A Landau-level droplet of 20 bosons at L = 35 with V₀, V₂ and V₄ repulsion: bounds from smaller clusters

20 bosons in the plane are restricted to one Landau level, with orbitals of angular momentum 0, 1, 2, … and total angular momentum L = 35, which leaves 14,375 states. A pair of relative angular momentum m (even) has the energy V_m = 1 at m = 0, 0.5 at m = 2, 0.25 at m = 4 and 0 beyond. Bound the least interaction energy E.

After allowing for any numerical error, bounds are rounded outwards (lower ones down, upper ones up), the certificate's constant down, and the first term of each S(x) up. Gaps come from the printed numbers.

The energy is Σ V_m n_m, where n_m ≥ 0 is the mean number of pairs with that m, so conditions on the n_m bound it from below. The m of the 190 pairs sum to 20/2 times the part of L that isn't in the centre of mass, so Σ m n_m ≤ 20·35/2 = 350, a mean m ≤ 35/19. The optimum, on the convex hull of V_m, is n₀ = 15 and n₂ = 175, with V₀ = 1 and V₂ = 0.5, so E ≥ 15·1 + 175·0.5 → 102.50.

The guiding-centre structure factor at wave number √x is a mean square. Averaged over directions, that says S(x) = 10 exp(x/2) + Σ n_m L_m(x) ≥ 0, with Laguerre's L_m. With the first term rounded up, that optimum has S(1.5) ≈ 21.18 + 15·1.000 + 175·(−0.875) ≈ −116.9. Imposing it at 19 points up to x = 5 gives 114.07, at n₀ ≈ 61.31, n₂ ≈ 105.53 and n₆ ≈ 23.16 (rounded afterwards). The rounded certificate is V_m ≥ 0.8999 − 0.157 m + 0.099 L_m(1.5) for m = 0, 2, …, 34, so E ≥ 190·0.8999 − 0.157·350 − 0.099·21.18 ≥ 113.93. The unrounded certificate, which isn't printed, proves the stronger 114.07.

Clusters give another bound. Let e_k(M) be the least energy of k particles with angular momentum M. Any k of the 20 have the same energy per pair as the whole, and a mean internal M ≤ 35(k − 1)/19, so the lower convex hull of e_k over all M ≤ 35 bounds that energy. Only M near the mean are listed, but the hull also takes in the others, bounded by diagonalization or by the hull for k − 1.
k = 3, mean M ≤ 70/19: for M = 0 to 8, e₃ ≥ 3, 3, 2.25, 1.875, 1.7812, 1.5468, 1.125, 1.1249, 0.8437. The one internal state at M = 3 has (3 V₀ + 9 V₂)/4. The hull rests on M = 3 and 6, so E ≥ (190/3)·[(44/57)·1.875 + (13/57)·1.125] ≥ 107.91.
k = 4, mean M ≤ 105/19: for M = 1 to 10, e₄ ≥ 5.9999, 5, 4.5, 4, 3.9999, 3.3454, 3.0937, 2.683, 2.4776, 2.3307. The hull rests on M = 4 and 8, so E ≥ (190/6)·[(47/76)·4 + (29/76)·2.683] ≥ 110.75.
k = 5, mean M ≤ 140/19: for M = 3 to 12, e₅ ≥ 8.125, 7.5, 6.875, 6.5783, 6.1992, 5.6017, 5.2526, 4.8575, 4.608, 4.1431. The hull rests on M = 5 and 8, so E ≥ (190/10)·[(4/19)·6.875 + (15/19)·5.6017] ≥ 111.52.
k = 6, mean M ≤ 175/19: for M = 5 to 14, e₆ ≥ 11.25, 10.5, 10.3422, 9.5589, 9.022, 8.4837, 8.1176, 7.5616, 7.3401, 6.781. The hull rests on M = 6 and 10, so E ≥ (190/15)·[(15/76)·10.5 + (61/76)·8.4837] ≥ 112.50.
k = 7, mean M ≤ 210/19: for M = 7 to 16, e₇ ≥ 14.875, 14.5311, 13.8513, 13.1247, 12.5534, 11.9673, 11.594, 10.8831, 10.4035, 10.0242. The hull rests on M = 10 and 12, so E ≥ (190/21)·[(9/19)·13.1247 + (10/19)·11.9673] ≥ 113.23.
k = 8, mean M ≤ 245/19: for M = 8 to 17, e₈ ≥ 20, 19.705, 18.8155, 18.0283, 17.3235, 16.7537, 16.0104, 15.4627, 14.8136, 14.2972. The hull rests on M = 12 and 14, so E ≥ (190/28)·[(21/38)·17.3235 + (17/38)·16.0104] ≥ 113.56.

From above, the best single configuration, in the orbitals 1¹⁷ 6³ (exponents are occupations), has n₀, n₂, …, n₁₄ ≈ 74.25, 89.88, 4.29, 20.21, 0.31, 0.37, 0.68, 0 and, from all its unrounded n_m, E ≤ 120.28. Diagonalization gives 66.67, 87.26, 20.78, 15.03, 0.27, 0.01, 0.0008, 3×10⁻⁶ and E ≤ 115.49.
bound | largest matrix | E ≥ | gap/115.49 | time
pairs | 1 | 102.50 | 11% | –
pairs and S(x) | 1 | 114.07 | 1.2% | 20 ms
k = 3 | 10 | 107.91 | 6.6% | 10 ms
k = 4 | 23 | 110.75 | 4.1% | 10 ms
k = 5 | 47 | 111.52 | 3.4% | 20 ms
k = 6 | 110 | 112.50 | 2.6% | 40 ms
k = 7 | 522 | 113.23 | 2.0% | 0.2 s
k = 8 | 1297 | 113.56 | 1.7% | 2 s

For L = 32 to 37, the best of these methods, rerun at each L, put E in [118.79, 120.24], [117.22, 118.69], [115.65, 116.92], [114.07, 115.49], [112.50, 113.73], [110.93, 112.38]. So it falls strictly on reaching L = 33, 34, 35, 36 and 37, where the lowest state can't be a centre-of-mass excitation.